A ground-state mean from energy bounds: the transverse-field Ising model on a bow tie

Each site has a spin ½ with Pauli matrices X, Y, Z, and a string is a product of these. Enclose ⟨O⟩ in any ground state, for
  (a) H = −Z₁Z₂ − Z₁Z₃ − Z₂Z₃ − Z₃Z₄ − Z₃Z₅ − Z₄Z₅ − 5X₁ − 5X₂ − 5X₃ − 5X₄ − 5X₅
    O = Z₁Z₂ + Z₁Z₃ + Z₂Z₃ + Z₃Z₄ + Z₃Z₅ + Z₄Z₅
  (b) H = −4Z₁Z₂ − 3Z₁Z₃ − 4Z₂Z₃ − 4Z₃Z₄ − 2Z₃Z₅ − 4Z₄Z₅ − X₁ − X₂ − X₃ − X₄ − 5X₅
    O = Z₁Z₂ + Z₁Z₃ + Z₂Z₃ + Z₃Z₄ + Z₃Z₅ + Z₄Z₅
  (c) H = −4Z₁Z₂ − 4Z₁Z₃ − 4Z₂Z₃ − 2Z₃Z₄ − 2Z₃Z₅ − 2Z₄Z₅ − X₁ − X₂ − 2X₃ − 2X₄ − 2X₅
    O = Z₁Z₂ + Z₁Z₃ + Z₂Z₃ + Z₃Z₄ + Z₃Z₅ + Z₄Z₅

Bounds are rounded outwards (lower ones down, upper ones up). Percentages come from the rounded numbers as printed.

(a) For an upper bound, take these blocks side by side (unnormalized, with Z = 1 on ↑):
  |↑↑⟩ + |↑↓⟩ + |↓↑⟩ + |↓↓⟩ on sites 1 and 2, with ⟨X₁⟩ = ⟨X₂⟩ = 1, ⟨Z₁⟩ = ⟨Z₂⟩ = ⟨Z₁Z₂⟩ = 0
  5|↑↑↑⟩ + 4|↑↑↓⟩ + 4|↑↓↑⟩ + 4|↑↓↓⟩ + 4|↓↑↑⟩ + 4|↓↑↓⟩ + 4|↓↓↑⟩ + 5|↓↓↓⟩ on sites 3, 4 and 5, with ⟨X₃⟩ = ⟨X₄⟩ = ⟨X₅⟩ = 72/73, ⟨Z₃⟩ = 0, ⟨Z₃Z₄⟩ = ⟨Z₃Z₅⟩ = ⟨Z₄Z₅⟩ = 9/73
A term's mean is the product of its parts' means in the blocks. This gives ⟨H⟩ = −9/73 − 9/73 − 9/73 − 5 − 5 − 5·(72/73) − 5·(72/73) − 5·(72/73) = −1837/73 ≤ −25.1643.

If K = H + λO has ⟨K⟩ ≥ L in every state, then in a ground state λ⟨O⟩ is at least L minus the trial energy.

For λ = 1, K = −5X₁ − 5X₂ − 5X₃ − 5X₄ − 5X₅. On any set of mutually anticommuting strings P, Σ⟨P⟩² ≤ 1, because the operator Σ⟨P⟩P has the mean Σ⟨P⟩² and squares to that same number. These inequalities can be added with weights. The weighted sets
  1 × {X₁}
  1 × {X₂}
  1 × {X₃}
  1 × {X₄}
  1 × {X₅}
add up to ⟨X₁⟩² + ⟨X₂⟩² + ⟨X₃⟩² + ⟨X₄⟩² + ⟨X₅⟩² ≤ 5. By Cauchy–Schwarz, with each squared coupling divided by its coefficient in that sum,
  ⟨K⟩² ≤ 5·(25 + 25 + 25 + 25 + 25) = 625,
so ⟨O⟩ ≥ (−√625 + 25.1643) ≥ 0.164.

For λ = −1, K = −2Z₁Z₂ − 2Z₁Z₃ − 2Z₂Z₃ − 2Z₃Z₄ − 2Z₃Z₅ − 2Z₄Z₅ − 5X₁ − 5X₂ − 5X₃ − 5X₄ − 5X₅. The weighted sets
  4 × {Z₁Z₂, X₁}
  1 × {Z₁Z₂, X₂}
  2 × {Z₁Z₃, X₁}
  3 × {Z₁Z₃, X₃}
  5 × {Z₂Z₃, X₂}
  3 × {Z₃Z₄, X₃}
  2 × {Z₃Z₄, X₄}
  5 × {Z₃Z₅, X₅}
  4 × {Z₄Z₅, X₄}
  1 × {Z₄Z₅, X₅}
add up to 5⟨Z₁Z₂⟩² + 5⟨Z₁Z₃⟩² + 5⟨Z₂Z₃⟩² + 5⟨Z₃Z₄⟩² + 5⟨Z₃Z₅⟩² + 5⟨Z₄Z₅⟩² + 6⟨X₁⟩² + 6⟨X₂⟩² + 6⟨X₃⟩² + 6⟨X₄⟩² + 6⟨X₅⟩² ≤ 30. By Cauchy–Schwarz,
  ⟨K⟩² ≤ 30·(4/5 + 4/5 + 4/5 + 4/5 + 4/5 + 4/5 + 25/6 + 25/6 + 25/6 + 25/6 + 25/6) = 769,
so ⟨O⟩ ≤ (√769 − 25.1643) ≤ 2.567.

Hence 0.164 ≤ ⟨O⟩ ≤ 2.567, which is 20% of [−6, 6]. Numerically (uncertified) ⟨O⟩ ≈ 0.697.

(b) For an upper bound, take these blocks side by side:
  |↓↓⟩ on sites 1 and 2, with ⟨X₁⟩ = ⟨X₂⟩ = 0, ⟨Z₁⟩ = ⟨Z₂⟩ = −1, ⟨Z₁Z₂⟩ = 1
  |↓↓↑⟩ + 3|↓↓↓⟩ on sites 3, 4 and 5, with ⟨X₃⟩ = ⟨X₄⟩ = 0, ⟨Z₃⟩ = −1, ⟨X₅⟩ = 3/5, ⟨Z₃Z₄⟩ = 1, ⟨Z₃Z₅⟩ = ⟨Z₄Z₅⟩ = 4/5
This gives ⟨H⟩ = −4 − 3·(−1)·(−1) − 4·(−1)·(−1) − 4 − 2·(4/5) − 4·(4/5) − 5·(3/5) = −114/5 = −22.8.

For λ = 3/2, K = −(5/2)Z₁Z₂ − (3/2)Z₁Z₃ − (5/2)Z₂Z₃ − (5/2)Z₃Z₄ − (1/2)Z₃Z₅ − (5/2)Z₄Z₅ − X₁ − X₂ − X₃ − X₄ − 5X₅. The weighted sets
  3 × {Z₁Z₂, X₁}
  2 × {Z₁Z₃, X₃}
  2 × {Z₂Z₃, X₂}
  1 × {Z₂Z₃, X₃}
  3 × {Z₃Z₄, X₄}
  1 × {Z₃Z₅, X₅}
  5 × {Z₄Z₅, X₅}
add up to 3⟨Z₁Z₂⟩² + 2⟨Z₁Z₃⟩² + 3⟨Z₂Z₃⟩² + 3⟨Z₃Z₄⟩² + ⟨Z₃Z₅⟩² + 5⟨Z₄Z₅⟩² + 3⟨X₁⟩² + 2⟨X₂⟩² + 3⟨X₃⟩² + 3⟨X₄⟩² + 6⟨X₅⟩² ≤ 17. By Cauchy–Schwarz,
  ⟨K⟩² ≤ 17·((25/4)/3 + (9/4)/2 + (25/4)/3 + (25/4)/3 + (1/4)/1 + (25/4)/5 + 1/3 + 1/2 + 1/3 + 1/3 + 25/6) = 5933/24,
so ⟨O⟩ ≥ (−√(5933/24) + 22.8)/(3/2) ≥ 4.718.

For λ = −4, K = −8Z₁Z₂ − 7Z₁Z₃ − 8Z₂Z₃ − 8Z₃Z₄ − 6Z₃Z₅ − 8Z₄Z₅ − X₁ − X₂ − X₃ − X₄ − 5X₅. The weighted sets
  5 × {Z₁Z₂, X₁}
  4 × {Z₁Z₃, X₃}
  5 × {Z₂Z₃, X₂}
  5 × {Z₃Z₄, X₄}
  4 × {Z₃Z₅, X₅}
  5 × {Z₄Z₅, X₅}
add up to 5⟨Z₁Z₂⟩² + 4⟨Z₁Z₃⟩² + 5⟨Z₂Z₃⟩² + 5⟨Z₃Z₄⟩² + 4⟨Z₃Z₅⟩² + 5⟨Z₄Z₅⟩² + 5⟨X₁⟩² + 5⟨X₂⟩² + 4⟨X₃⟩² + 5⟨X₄⟩² + 9⟨X₅⟩² ≤ 28. By Cauchy–Schwarz,
  ⟨K⟩² ≤ 28·(64/5 + 49/4 + 64/5 + 64/5 + 36/4 + 64/5 + 1/5 + 1/5 + 1/4 + 1/5 + 25/9) = 95858/45,
so ⟨O⟩ ≤ (√(95858/45) − 22.8)/4 ≤ 5.839.

Hence 4.718 ≤ ⟨O⟩ ≤ 5.839, which is 9.3% of [−6, 6]. Numerically ⟨O⟩ ≈ 5.456.

(c) For an upper bound, start from the uniform mixture with Z₁Z₂ = Z₁Z₃ = Z₃Z₅ = Z₄Z₅ = 1. With c = cos θ and s = sin θ, U = exp(iθG/2) has U†PU = cP + i·sPG if P anticommutes with G. Apply U in turn for
  G = Y₄Z₅, c₁ = 15/17, s₁ = −8/17
  G = Z₃Y₅, c₂ = 15/17, s₂ = −8/17
  G = Z₁Y₃, c₃ = 40/41, s₃ = −9/41
Only products of the fixed strings have nonzero means in the starting state, so ⟨Z₁Z₂⟩ = 1, ⟨Z₁Z₃⟩ = ⟨Z₂Z₃⟩ = c₃ = 40/41, ⟨Z₃Z₄⟩ = c₁c₃ = 600/697, ⟨Z₃Z₅⟩ = c₂c₃ = 600/697, ⟨Z₄Z₅⟩ = c₁c₂ = 225/289, ⟨X₁⟩ = ⟨X₂⟩ = 0, ⟨X₃⟩ = −s₃ = 9/41, ⟨X₄⟩ = −s₁ = 8/17, ⟨X₅⟩ = −s₂ = 8/17. This gives ⟨H⟩ = −4 − 4·(40/41) − 4·(40/41) − 2·(600/697) − 2·(600/697) − 2·(225/289) − 2·(9/41) − 2·(8/17) − 2·(8/17) ≤ −19.1266.

For λ = 1, K = −3Z₁Z₂ − 3Z₁Z₃ − 3Z₂Z₃ − Z₃Z₄ − Z₃Z₅ − Z₄Z₅ − X₁ − X₂ − 2X₃ − 2X₄ − 2X₅. The weighted sets
  3 × {Z₁Z₂, X₁}
  1 × {Z₁Z₂, X₂}
  4 × {Z₁Z₃, X₃}
  2 × {Z₂Z₃, X₂}
  2 × {Z₂Z₃, X₃}
  2 × {Z₃Z₄, X₄}
  2 × {Z₃Z₅, X₅}
  1 × {Z₄Z₅, X₄}
  1 × {Z₄Z₅, X₅}
add up to 4⟨Z₁Z₂⟩² + 4⟨Z₁Z₃⟩² + 4⟨Z₂Z₃⟩² + 2⟨Z₃Z₄⟩² + 2⟨Z₃Z₅⟩² + 2⟨Z₄Z₅⟩² + 3⟨X₁⟩² + 3⟨X₂⟩² + 6⟨X₃⟩² + 3⟨X₄⟩² + 3⟨X₅⟩² ≤ 18. By Cauchy–Schwarz,
  ⟨K⟩² ≤ 18·(9/4 + 9/4 + 9/4 + 1/2 + 1/2 + 1/2 + 1/3 + 1/3 + 4/6 + 4/3 + 4/3) = 441/2,
so ⟨O⟩ ≥ (−√(441/2) + 19.1266) ≥ 4.277.

For λ = −4, K = −8Z₁Z₂ − 8Z₁Z₃ − 8Z₂Z₃ − 6Z₃Z₄ − 6Z₃Z₅ − 6Z₄Z₅ − X₁ − X₂ − 2X₃ − 2X₄ − 2X₅. The weighted sets
  4 × {Z₁Z₂, X₁}
  1 × {Z₁Z₂, X₂}
  5 × {Z₁Z₃, X₃}
  3 × {Z₂Z₃, X₂}
  2 × {Z₂Z₃, X₃}
  4 × {Z₃Z₄, X₄}
  4 × {Z₃Z₅, X₅}
  2 × {Z₄Z₅, X₄}
  2 × {Z₄Z₅, X₅}
add up to 5⟨Z₁Z₂⟩² + 5⟨Z₁Z₃⟩² + 5⟨Z₂Z₃⟩² + 4⟨Z₃Z₄⟩² + 4⟨Z₃Z₅⟩² + 4⟨Z₄Z₅⟩² + 4⟨X₁⟩² + 4⟨X₂⟩² + 7⟨X₃⟩² + 6⟨X₄⟩² + 6⟨X₅⟩² ≤ 27. By Cauchy–Schwarz,
  ⟨K⟩² ≤ 27·(64/5 + 64/5 + 64/5 + 36/4 + 36/4 + 36/4 + 1/4 + 1/4 + 4/7 + 4/6 + 4/6) = 128151/70,
so ⟨O⟩ ≤ (√(128151/70) − 19.1266)/4 ≤ 5.916.

Hence 4.277 ≤ ⟨O⟩ ≤ 5.916, which is 14% of [−6, 6]. Numerically ⟨O⟩ ≈ 5.410.